Diffusion coefficient of an exclusion process whose hops depend on four neighbours

Each site of an infinite chain is empty (0) or holds a particle (1). Strings of adjacent sites change at these rates:
001000 ⇌ 000100: 1 both ways
001001 ⇌ 000101: 5 both ways
001010 ⇌ 000110: 5 both ways
001011 ⇌ 000111: 5 both ways
011000 ⇌ 010100: 5 both ways
011001 ⇌ 010101: 5 both ways
011010 ⇌ 010110: 5 both ways
011011 ⇌ 010111: 5 both ways
101000 ⇌ 100100: 5 both ways
101001 ⇌ 100101: 5 both ways
101010 ⇌ 100110: 5 both ways
101011 ⇌ 100111: 5 both ways
111000 ⇌ 110100: 5 both ways
111001 ⇌ 110101: 5 both ways
111010 ⇌ 110110: 5 both ways
111011 ⇌ 110111: 1 both ways
In equilibrium the sites are independent, and 0, 1 have probabilities 1/3, 2/3. Particles are conserved, so there is no gap: if nothing else is conserved, hydrodynamics predicts that a wave of small wave number k relaxes at the rate Dk². Bound the Green–Kubo coefficient D.

Bounds are rounded outwards (lower ones down, upper ones up). Percentages come from the printed bounds, and the one after “at least” is rounded down.

The density is 2/3, and the particle number's variance per site is χ = 2/9. By the Varadhan–Spohn formula, Dχ is the infimum of ΣPc(d + δG)². The sum is over the forward moves, of probability P, rate c and particle displacement d, and δG is the change in any weighted count G of local patterns. G = 0 gives Dχ ≤ (2/729) + (4/729)(5) + (4/729)(5) + (8/729)(5) + (4/729)(5) + (8/729)(5) + (8/729)(5) + (16/729)(5) + (4/729)(5) + (8/729)(5) + (8/729)(5) + (16/729)(5) + (8/729)(5) + (16/729)(5) + (16/729)(5) + (32/729) = 674/729, so D ≤ 337/81.

Upper bounds. Let N count a pattern, with * for any site. Scaling one count optimally removes b²/A, where b = ΣPc·d·δG and A = ΣPc·δG². For G = N(1**11) − N(11**1), the flux Pc, in units of 1/59049, splits by (d, δG) as (1, −2): 320, (1, −1): 11680, (1, 0): 33218, (1, 1): 9312, (1, 2): 64. The distinct gains from a pattern of up to 5 sites that contains no 0, alone or less its mirror image:
G | b | A | D ≤
N(1**11) | −160/6561 | 0.8015 | 4.158
N(1*111) | −128/6561 | 0.3674 | 4.156
N(1**11) − N(11**1) | −320/6561 | 0.3815 | 4.133
N(1*111) − N(111*1) | −256/6561 | 0.3956 | 4.144
Together, N(1**11) − N(11**1) and N(1*111) − N(111*1) have A = [[22528,10400], [10400,23360]]/59049 and b = (−320/6561, −256/6561). The weights −A⁻¹b = (0.104, 0.0525) remove b·A⁻¹b, and give D ≤ 4.129.

Lower bounds. Take other reversible rates a, of either sign, on the same moves, such that forward minus backward rates in a window equal h(window less its last site) − h(window less its first). Then ΣPa·δG = 0 for every G, and Cauchy–Schwarz gives Dχ ≥ (ΣPad)²/Σ(Pa²/c).
With each rule padded to 6 sites, take a = 2 for 001000→000100, 3 for 001001→000101, 5 for 001010→000110, 3 for 001011→000111, 5 for 011000→010100, 6 for 011001→010101, 5 for 011010→010110, 3 for 011011→010111, 3 for 101000→100100, 4 for 101001→100101, 6 for 101010→100110, 4 for 101011→100111, 3 for 111000→110100, 4 for 111001→110101, 3 for 111010→110110, 1 for 111011→110111. Then h = 2[**1**] + [**1*1] + 3[**11*] − 3[**111] − [*1**1] − 2[*1*1*] + 3[*1*11] + 3[*11**] − 3[*111*] − [1**1*] + [1*1**] + 3[11*1*] − 3[111**], where brackets test a pattern. So Dχ ≥ (20/27)²/(464/729), and D ≥ 225/58.

Optimizing over all patterns, or all such rates, within a window:
sites | independent choices of a | D ≥ | D ≤ | seconds
2 | – | – | 4.161 | <0.01
3 | – | – | 4.161 | <0.01
4 | – | – | 4.161 | <0.01
5 | – | – | 4.129 | 0.01
6 | 4 | 3.881 | 4.065 | 0.05
7 | – | – | 4.060 | 0.1
8 | 10 | 3.955 | 4.059 | 0.9
10 | 32 | 3.996 | – | 1

So 3.996 ≤ D ≤ 4.059, a width of 1.6% of the upper bound. The uncorrelated estimate G = 0 is too high by at least 2.5%. With the same rates at other densities (a on 8 sites, G on 7):
density | bound from G = 0 | D ≥ | D ≤
2/11 | 3.204 | 3.096 | 3.142
2/5 | 4.380 | 4.148 | 4.272
6/7 | 2.840 | 2.762 | 2.794
18/19 | 1.778 | 1.762 | 1.769